Sharing out the kinetic energy in LiHeH₆¹⁰⁺ as a piece of the face-centred cubic lattice

Nuclei 1–8, of charges 2, 1, 1, 1, 3, 1, 1, 1, are fixed at (0,1,1), (1,0,1), (2,0,0), (2,0,2), (2,1,1), (2,2,0), (2,2,2) and (3,2,1), in units of 1/√2. An electron in ℝ³, at distances r₁, …, r₈ from them, has H = −½Δ − 2/r₁ − 1/r₂ − 1/r₃ − 1/r₄ − 3/r₅ − 1/r₆ − 1/r₇ − 1/r₈ in atomic units. How well do fragments of fewer than 8 nuclei bound its ground energy E from below?

Bounds are rounded outwards (lower ones down, upper ones up). Gaps, and the percentages of them closed, come from the printed bounds.

The point group Cs makes the sites within {3,4} and {6,7} equivalent. The distances are
site | to 1 | to 2 | to 3 | to 4 | to 5 | to 6 | to 7 | to 8
1 | 0 | 1 | 1.73 | 1.73 | 1.41 | 1.73 | 1.73 | 2.24
2 | 1 | 0 | 1 | 1 | 1 | 1.73 | 1.73 | 2
3 | 1.73 | 1 | 0 | 1.41 | 1 | 1.41 | 2 | 1.73
5 | 1.41 | 1 | 1 | 1 | 0 | 1 | 1 | 1
6 | 1.73 | 1.73 | 1.41 | 2 | 1 | 0 | 1.41 | 1
8 | 2.24 | 2 | 1.73 | 1.73 | 1 | 1 | 1 | 0

If H is an average of Hamiltonians with charges on fewer sites, E is at least the average of their ground energies, since H's ground state is a trial state for each of these fragments. If each fragment's weight is shared among its images under Cs, it's enough to match the total charges 2 on {1}, 1 on {2}, 2 on {3,4}, 3 on {5}, 2 on {6,7} and 1 on {8}. Single atoms do best with charge 11 each and the weights 2/11, 1/11, 2/11, 3/11, 2/11 and 1/11, which gives E ≥ −60.5. For more sites, a search with linear programs picks weights, and charges in steps of 0.5. Beyond pairs it skips some sets of sites, favouring the most spread out. Pairs are certified in spheroidal coordinates, larger fragments by Birman–Schwinger.

With nearest-neighbour pairs:
−½Δ − 6/r₁ − 3/r₂ (sites 1 apart) ≥ −21.02, weight 1/3
−½Δ − 6/r₃ − 6/r₅ (sites 1 apart) ≥ −24.44, weight 1/3
−½Δ − 6/r₅ − 6/r₆ (sites 1 apart) ≥ −24.44, weight 1/6
−½Δ − 6/r₆ − 6/r₈ (sites 1 apart) ≥ −24.44, weight 1/6
The charges add up: (1/3)(6) = 2 on {1}; (1/3)(3) = 1 on {2}; (1/3)(6) = 2 on {3,4}; (1/3)(6) + (1/6)(6) = 3 on {5}; (1/6)(6) + (1/6)(6) = 2 on {6,7}; (1/6)(6) = 1 on {8}. So E ≥ −(1/3)(21.02) − (1/3)(24.44) − (1/6)(24.44) − (1/6)(24.44) ≥ −23.30.

With all pairs:
−½Δ − 5.5/r₁ − 5.5/r₅ (sites 1.41 apart) ≥ −19.11, weight 4/11
−½Δ − 5.5/r₂ − 5.5/r₅ (sites 1 apart) ≥ −21.15, weight 1/11
−½Δ − 5.5/r₂ − 5.5/r₈ (sites 2 apart) ≥ −17.89, weight 1/11
−½Δ − 5.5/r₃ − 5.5/r₇ (sites 2 apart) ≥ −17.89, weight 4/11
−½Δ − 5.5/r₅ − 5.5/r₈ (sites 1 apart) ≥ −21.15, weight 1/11
The charges add up: (4/11)(5.5) = 2 on {1}; (1/11)(5.5) + (1/11)(5.5) = 1 on {2}; (4/11)(5.5) = 2 on {3,4}; (4/11)(5.5) + (1/11)(5.5) + (1/11)(5.5) = 3 on {5}; (4/11)(5.5) = 2 on {6,7}; (1/11)(5.5) + (1/11)(5.5) = 1 on {8}. So E ≥ −(4/11)(19.11) − (1/11)(21.15) − (1/11)(17.89) − (4/11)(17.89) − (1/11)(21.15) ≥ −18.93.

With triples:
−½Δ − 2/r₁ − 4/r₃ − 4/r₅ (sites 1.73, 1.41, 1 apart) ≥ −14.10, weight 1/2
−½Δ − 4/r₁ − 4/r₅ − 4/r₈ (sites 1.41, 2.24, 1 apart) ≥ −15.25, weight 1/4
−½Δ − 4/r₂ − 4/r₆ − 4/r₇ (sites 1.73, 1.73, 1.41 apart) ≥ −13.51, weight 1/4
The charges add up: (1/2)(2) + (1/4)(4) = 2 on {1}; (1/4)(4) = 1 on {2}; (1/2)(4) = 2 on {3,4}; (1/2)(4) + (1/4)(4) = 3 on {5}; (1/4)(8) = 2 on {6,7}; (1/4)(4) = 1 on {8}. So E ≥ −(1/2)(14.10) − (1/4)(15.25) − (1/4)(13.51) ≥ −14.24.

With quadruples:
−½Δ − 2/r₁ − 1.5/r₃ − 1.5/r₄ − 4/r₅ (sites 1.73, 1.73, 1.41, 1.41, 1, 1 apart) ≥ −12.52, weight 1/6
−½Δ − 2.5/r₁ − 1.5/r₃ − 4/r₅ − 1.5/r₈ (sites 1.73, 1.41, 2.24, 1, 1.73, 1 apart) ≥ −12.88, weight 1/6
−½Δ − 3/r₁ − 1.5/r₃ − 4/r₅ − 1.5/r₈ ≥ −13.25, weight 1/6
−½Δ − 3/r₁ − 2/r₃ − 4/r₅ − 2/r₈ ≥ −14.27, weight 1/4
−½Δ − 4/r₂ − 2/r₃ − 4/r₆ − 4/r₇ (sites 1, 1.73, 1.73, 1.41, 2, 1.41 apart) ≥ −15.14, weight 1/4
The charges add up: (1/6)(2) + (1/6)(2.5) + (1/6)(3) + (1/4)(3) = 2 on {1}; (1/4)(4) = 1 on {2}; (1/6)(3) + (1/6)(1.5) + (1/6)(1.5) + (1/4)(2) + (1/4)(2) = 2 on {3,4}; (1/6)(4) + (1/6)(4) + (1/6)(4) + (1/4)(4) = 3 on {5}; (1/4)(8) = 2 on {6,7}; (1/6)(1.5) + (1/6)(1.5) + (1/4)(2) = 1 on {8}. So E ≥ −(1/6)(12.52) − (1/6)(12.88) − (1/6)(13.25) − (1/4)(14.27) − (1/4)(15.14) ≥ −13.80.

All 8 nuclei together, with 9 Sturmian shells each, give −11.97 ≤ E ≤ −11.83 in 1.6 s. Gaps are measured from −11.83.
fragments | site sets tried | lower | gap/(−E) | previous gap closed | added time
atoms | 6 | −60.5 | 411% | – | –
nearest-neighbour pairs | 7 | −23.30 | 97% | 76% | 0.5 s
all pairs | 18 | −18.93 | 60% | 38% | 0.4 s
triples | 14 | −14.24 | 20% | 66% | 19 s
quadruples | 12 | −13.80 | 17% | 18% | 30 s

By weight, the chosen pairs are 1.60 apart, against 1.43 over all 28 pairs. Searching again without one pair and its equivalents takes −18.93 to −19.70 for {1,5}, −19.20 for {3,7}, −19.01 for {2,8}, −18.93 for {2,5} and −18.93 for {5,8}. The pair bound lets each fragment choose its own state, with these uncertified moments:
state | ⟨−½Δ⟩ | ⟨1/r⟩ at 1 | ⟨1/r⟩ at 2 | ⟨1/r⟩ at 3,4 | ⟨1/r⟩ at 5 | ⟨1/r⟩ at 6,7 | ⟨1/r⟩ at 8
{1,5}, charges 5.5, 5.5 | 14.7 | 3.07 | – | – | 3.07 | – | –
{2,5}, charges 5.5, 5.5 | 13.6 | – | 3.16 | – | 3.16 | – | –
{2,8}, charges 5.5, 5.5 | 15.1 | – | 3.00 | – | – | – | 3.00
{3,7}, charges 5.5, 5.5 | 15.1 | – | – | 3.00 | – | 3.00 | –
{5,8}, charges 5.5, 5.5 | 13.6 | – | – | – | 3.16 | – | 3.16
all 8 | 4.6 | 0.734 | 1.04 | 0.999 | 3.03 | 0.992 | 0.974
On average they pay 14.7 of kinetic energy for 33.6 of attraction, where the real state pays 4.6 for 16.4.

The nuclei repel by at least 40.39, so the −23.30 from nearest-neighbour pairs, unlike the atoms' bound, puts this geometry above −4.5, the energy of Li²⁺ and 7 distant bare nuclei.